Ground state of 6 logarithmic charges on the half-line x > −4 beside 2 fixed charges

6 classical unit charges move on the half-line x > −4, with the pair energy −ln|x − x′|. Each also has the energy U(x) = (1/2)x − (1/2) ln|x + 4| − (3/2) ln|x|, from a uniform field, a charge 1/2 fixed at −4 and a charge 3/2 fixed at 0. Find the lowest energy E₀, and how many charges lie on each side of 0.

Bounds, including the cost of any other n, are rounded outwards (lower ones down, upper ones up). Gaps come from the printed bounds.

With the order fixed, and the number n of charges left of 0, every term is convex, so the energy lies above its tangent plane and a stationary point is that sector's minimum. Following Stieltjes, let y = Π(x − x_i). The force on x_i from the other mobile charges is y″/(2y′), and must equal U′ = 1/2 − (1/2)/(x + 4) − (3/2)/x. So (x² + 4x)y″ + (−x² + 12)y′ vanishes at all 6 zeros of y, and is a multiple of y. The leading power fixes the factor as −6x + λ, with λ still free.

Moving −6xy to the left leaves a tridiagonal eigenvalue problem for λ:
1 ↦ 6x
x ↦ 5x² + 12
x² ↦ 4x³ + 2x² + 32x
x³ ↦ 3x⁴ + 6x³ + 60x²
x⁴ ↦ 2x⁵ + 12x⁴ + 96x³
x⁵ ↦ x⁶ + 20x⁵ + 140x⁴
x⁶ ↦ 30x⁶ + 192x⁵
The leading minors of λ minus this matrix, by the three-term recursion, are
λ
λ² − 72
λ³ − 2λ² − 232λ + 144
λ⁴ − 8λ³ − 460λ² + 1536λ + 16416
λ⁵ − 20λ⁴ − 652λ³ + 7632λ² + 64800λ − 238464
λ⁶ − 40λ⁵ − 532λ⁴ + 22912λ³ + 40960λ² − 1964544λ + 172800
λ⁷ − 70λ⁶ + 476λ⁵ + 42712λ⁴ − 521216λ³ − 4658688λ² + 46667520λ + 40601088

The last has 7 real roots. Each gives a y with a different n, as isolating its zeros in interval arithmetic shows, so every sector is covered. Σx and E use the unrounded zeros.
λ | Σx | zeros | n | E, at least
−21.464 | 51.464 | 1.009, 2.714, 5.23, 8.705, 13.46, 20.346 | 0 | −26.5593
−10.568 | 40.568 | −3.65, 1.574, 4.001, 7.435, 12.168, 19.04 | 1 | −32.9783
−0.811 | 30.811 | −3.782, −2.811, 2.66, 6.12, 10.87, 17.754 | 2 | −35.9500
8.533 | 21.467 | −3.839, −3.154, −1.924, 4.564, 9.438, 16.382 | 3 | −36.023698
18.787 | 11.213 | −3.875, −3.349, −2.439, −1.249, 7.483, 14.642 | 4 | −33.2728
30.782 | −0.782 | −3.901, −3.485, −2.771, −1.835, −0.834, 12.045 | 5 | −27.3903
44.74 | −14.74 | −3.92, −3.585, −3.009, −2.246, −1.39, −0.589 | 6 | −17.8732
Each sector attains its E, so −36.023698 ≤ E₀ ≤ −36.023697, with n = 3. Any other n costs at least 0.073 more. For n = 3, y ≈ x⁶ − 21.47x⁵ + 27.07x⁴ + 970.5x³ − 35.10x² − 11692x − 16441.

Cluster bounds, for comparison. Averaging over all subsets of m charges, E is 30/(m(m − 1)) times the mean energy of a subset in the weaker field tU, with t = (m − 1)/5. The same equation gives a subset's minimum. The last column is the gap per pair, relative to the unit coupling.
m | t | best positions | minimum | factor | lower bound | gap
2 | 1/5 | −3.6, 11.327 | −3.22424 | 15 | −48.364 | 82%
3 | 2/5 | −3.634, 4.207, 14.789 | −8.31893 | 5 | −41.595 | 37%
4 | 3/5 | −3.783, −2.329, 5.834, 14.821 | −15.56977 | 5/2 | −38.925 | 19%
5 | 4/5 | −3.783, −2.626, 3.669, 8.806, 16.552 | −24.97515 | 3/2 | −37.463 | 9.6%